Moment hierarchy for the spin-1/2 Heisenberg model on the triakis triangular lattice with centred triangles, J = (1, 1, 1, 1)

Spins 1/2 sit on the infinite triakis triangular lattice with centred triangles. Its 2D cell has nine sites (A, B1, B2, C1 to C6), and A(1,0) is A shifted by (1,0) cells. Each cell's 27 bonds form four symmetry classes:
class 1, J₁ = 1: A–A(1,0), A–A(0,1), A–A(1,−1) (making a connected net)
class 2, J₂ = 1: A–B1, A–B1(−1,0), A–B1(0,−1), A–B2, A–B2(0,−1), A–B2(1,−1) (making a connected net)
class 3, J₃ = 1: A–C1, A–C1(1,−1), A–C2, A–C2(0,−1), A–C3, A–C3(0,−1), A–C4(−1,0), A–C4(0,−1), A–C5, A–C5(−1,0), A–C6, A–C6(1,0) (spokes, making a connected net)
class 4, J₄ = 1: B1–C2, B1–C4, B1–C5, B2–C1, B2–C3, B2–C6(0,1) (spokes, making three-arm stars)
H = Σ J Sᵢ·Sⱼ counts each bond once, with ħ = 1. Bound the ground-state energy per site, e.

Bounds and proved ranges are rounded outwards (lower ends down, upper ends up), and a tiny safety margin can shift even round values. Gaps and percentages come from the printed numbers.

Let c₁, c₂, c₃, c₄ be the means of ⟨S·S⟩ over each class. Then e = (1/3)c₁ + (2/3)c₂ + (4/3)c₃ + (2/3)c₄. Squares give a first bound. Their four-spin terms cancel by S×S = iS, and an unbonded pair is given its extreme S·S.
Let S be A's spin, and L₁ the sum over A(1,0), A(−1,0), A(0,1), A(0,−1), A(1,−1), A(−1,1), L₂ the sum over B1, B1(−1,0), B1(0,−1), B2, B2(0,−1), B2(1,−1) and L₃ the sum over C1, C1(1,−1), C2, C2(0,−1), C3, C3(0,−1), C4(−1,0), C4(0,−1), C5, C5(−1,0), C6, C6(1,0). For U = −7.52 S − 0.15 L₁ − 0.5 L₃ + iS×(0.3 L₁ + L₃) and V = 3.76 + S·(0.3 L₁ + L₃),
  0 ≤ U†·U + V² = 56.5504 + 8.844 S·L₁ + 28.08 S·L₃ + 0.09 L₁² + 0.6 L₁·L₃ + L₃².
On average S·L₁ = 6c₁, S·L₃ = 12c₃, L₁² ≤ 9 + 12c₁, L₁·L₃ ≤ 15 + 12c₃ and L₃² ≤ 42, so 54.144 c₁ + 344.16 c₃ ≥ −108.3604.
Let S be B1's spin, and L₂ the sum over A, A(1,0), A(0,1) and L₄ the sum over C2, C4, C5. For U = −2.32 S − 0.5 L₂ − 0.5 L₄ + iS×(L₂ + L₄) and V = 1.16 + S·(L₂ + L₄),
  0 ≤ U†·U + V² = 5.3824 + 7.28 S·L₂ + 7.28 S·L₄ + L₂² + 2L₂·L₄ + L₄².
On average S·L₂ = 3c₂, S·L₄ = 3c₄, L₂² = 2.25 + 6c₁, L₂·L₄ ≤ 0.75 + 6c₃ and L₄² ≤ 3.75, so 6c₁ + 21.84 c₂ + 12c₃ + 21.84 c₄ ≥ −12.8824.
Multiplying by 0.00281 and 0.03053 and adding gives e ≥ −0.6978 + R, with the remainder R = −0.002 c₁ − 0.00011 c₂ − 0.00012 c₃ − 0.00011 c₄ (rounded away from zero). Since c₁ ≤ 1/4, c₂ ≤ 1/4, c₃ ≤ 1/4 and c₄ ≤ 1/4, R ≥ −0.00059. So e ≥ −0.6984.

Any state bounds e from above. These repeat a unit along the given cell vectors, perhaps with commuting or disjoint gates on top, so that interval arithmetic can evaluate them on the infinite lattice.
optimized unit | repeated by | e ≤
nine unentangled spins | (1,0) (0,1) | −0.2916
nine spins with 27 commuting gates exp(−iθSᶻSᶻ), one a bond, in local axes | (1,0) (0,1) | −0.4416
one 16-site, two 4-site and one 3-site cluster | (1,1) (1,−2) | −0.4414
one 16-site and two 1-site clusters joined by two 4-site gates | (1,0) (1,−2) | −0.4617

The matrix ⟨P†Q⟩ over any list of operators is positive semidefinite in every state. A ground state averaged over symmetries keeps its energy, so entries can be equated under translations and 12 point operations, and many vanish or coincide by spin symmetries and time reversal. Optimizing over the remaining entries, or moments, is a semidefinite program, whose dual certificate is verified in interval arithmetic. Lists are centred on A, B1 and C1, with 1 included, and reach is the sum of an operator's sites' distances from the centre, in bonds. For example, with A, A(1,0), B1 as sites 0 to 2, the matrix's real part, summed over components, includes
P \ Q | S₀ | S₁ | S₂ | iS₀×S₁ | iS₀×S₂
S₀ | 3/4 | c₁ | c₂ | −c₁ | −c₂
S₁ | c₁ | 3/4 | c₂ | c₁ | 0
S₂ | c₂ | c₂ | 3/4 | 0 | c₂
iS₀×S₁ | −c₁ | c₁ | 0 | 3/8 − (1/2)c₁ | (1/2)c₂
iS₀×S₂ | −c₂ | 0 | c₂ | (1/2)c₂ | 3/8 − (1/2)c₂

rung | operators added (how many at each centre) | moments | e ≥ | relative gap to −0.4617 | uncertified c₁, c₂, c₃, c₄ | seconds
1 | Sᵢ to reach 1 (25+7+4) | 30 | −0.8751 | 90% | 0.15, 0.11, −0.51, −0.49 | <0.1
2 | Sᵢ to reach 2 (103+55+42) | 151 | −0.8751 | 90% | 0.11, 0.13, −0.50, −0.51 | 0.1
3 | Sᵢ·Sⱼ on bonds to reach 2 (66+15+6) | 285 | −0.7026 | 52% | −0.15, 0.02, −0.27, −0.45 | 0.3
4 | Sᵢ×Sⱼ on bonds to reach 3 (174+72+51) | 1328 | −0.5505 | 19% | 0.03, 0.02, −0.24, −0.38 | 3
5 | rank-2 SᵢSⱼ on bonds to reach 2 (66+15+6) | 1328 | −0.5505 | 19% | 0.03, 0.02, −0.24, −0.38 | 3
6 | Sᵢ to reach 3 (235+160+138); Sᵢ·Sⱼ on bonds to reach 5 (486+303+251); rank-2 SᵢSⱼ on bonds to reach 4 (294+153+115) | 4237 | −0.5502 | 19% | 0.04, 0.01, −0.24, −0.38 | 60
Rank 2 is the symmetric traceless part of the tensor product. The levels of a three-arm star require 3c₄ ≥ −1.25, but rungs 1, 2 and 3 have −1.47, −1.53 and −1.35. Rung 4 has −1.14. Here and below, a list inherits the bound of any list that it contains, where that is higher than its own solve gave.

Starting from rung 5's −0.5505, each group of operators is either dropped or extended by one shell, and the extensions' gains were used to choose rung 6:
operators | e ≥ if dropped | next reach (how many) | moments | e ≥ if extended
Sᵢ | −0.5752 | 3 (235+160+138) | 1539 | −0.5502
Sᵢ·Sⱼ on bonds | −0.5505 | 3 (174+72+51) | 1725 | −0.5505
Sᵢ×Sⱼ on bonds | −0.5752 | 4 (294+153+115) | 2335 | −0.5503
rank-2 SᵢSⱼ on bonds | −0.5505 | 3 (174+72+51) | 1725 | −0.5505
Adding Sᵢ·Sⱼ on bonds gained 0.1725 at first, but none of that is lost by dropping them now.

Rung 6 raises the −0.6984 worked out above to −0.5502, with a separate certificate that isn't printed. So −0.5502 ≤ e ≤ −0.4617, which is 0.1701 to 0.2586 below the unentangled state's −0.2916. Minimizing and maximizing a mean under rung 5 and e ≤ −0.4617 bounds it too.
symmetry-averaged mean | rung 6, uncertified | best trial state | proved range
c₁ | 0.039 | 0.097 | ≥ −0.206
c₂ | 0.014 | 0.086 | −0.263 to 0.215
c₃ | −0.242 | −0.211 | not run
c₄ | −0.376 | −0.406 | −0.432 to 0.034
S·S on A–C4 (2 steps) | −0.053 | not run | ≥ −0.375
S·S on A–C1(1,0) (2 steps) | −0.085 | not run | ≥ −0.454
S·S on A–C4(1,0) (3 steps) | −0.131 | not run | ≥ −0.389
S·S on A–C1(2,0) (3 steps) | −0.130 | not run | not run

At other values of J₄, rung 5 and a state with commuting gates, its repeating unit and angles chosen afresh for each row, give these bounds, beside the rung's uncertified means:
J₄ | e ≥ | e ≤ | relative gap | c₁ | c₂ | c₃ | c₄ | S·S on A–C4
0.25 | −0.5019 | −0.4413 | 14% | 0.18 | −0.28 | −0.31 | 0.19 | −0.22
0.5 | −0.4741 | −0.4000 | 19% | 0.18 | −0.27 | −0.30 | 0.12 | −0.22
0.75 | −0.4939 | −0.3808 | 30% | 0.09 | −0.08 | −0.25 | −0.28 | −0.10
1.25 | −0.6155 | −0.5062 | 22% | 0.02 | 0.05 | −0.24 | −0.40 | −0.04
1.5 | −0.6828 | −0.5710 | 20% | 0.01 | 0.07 | −0.24 | −0.41 | −0.05
2 | −0.8200 | −0.7016 | 17% | 0.01 | 0.08 | −0.24 | −0.41 | −0.06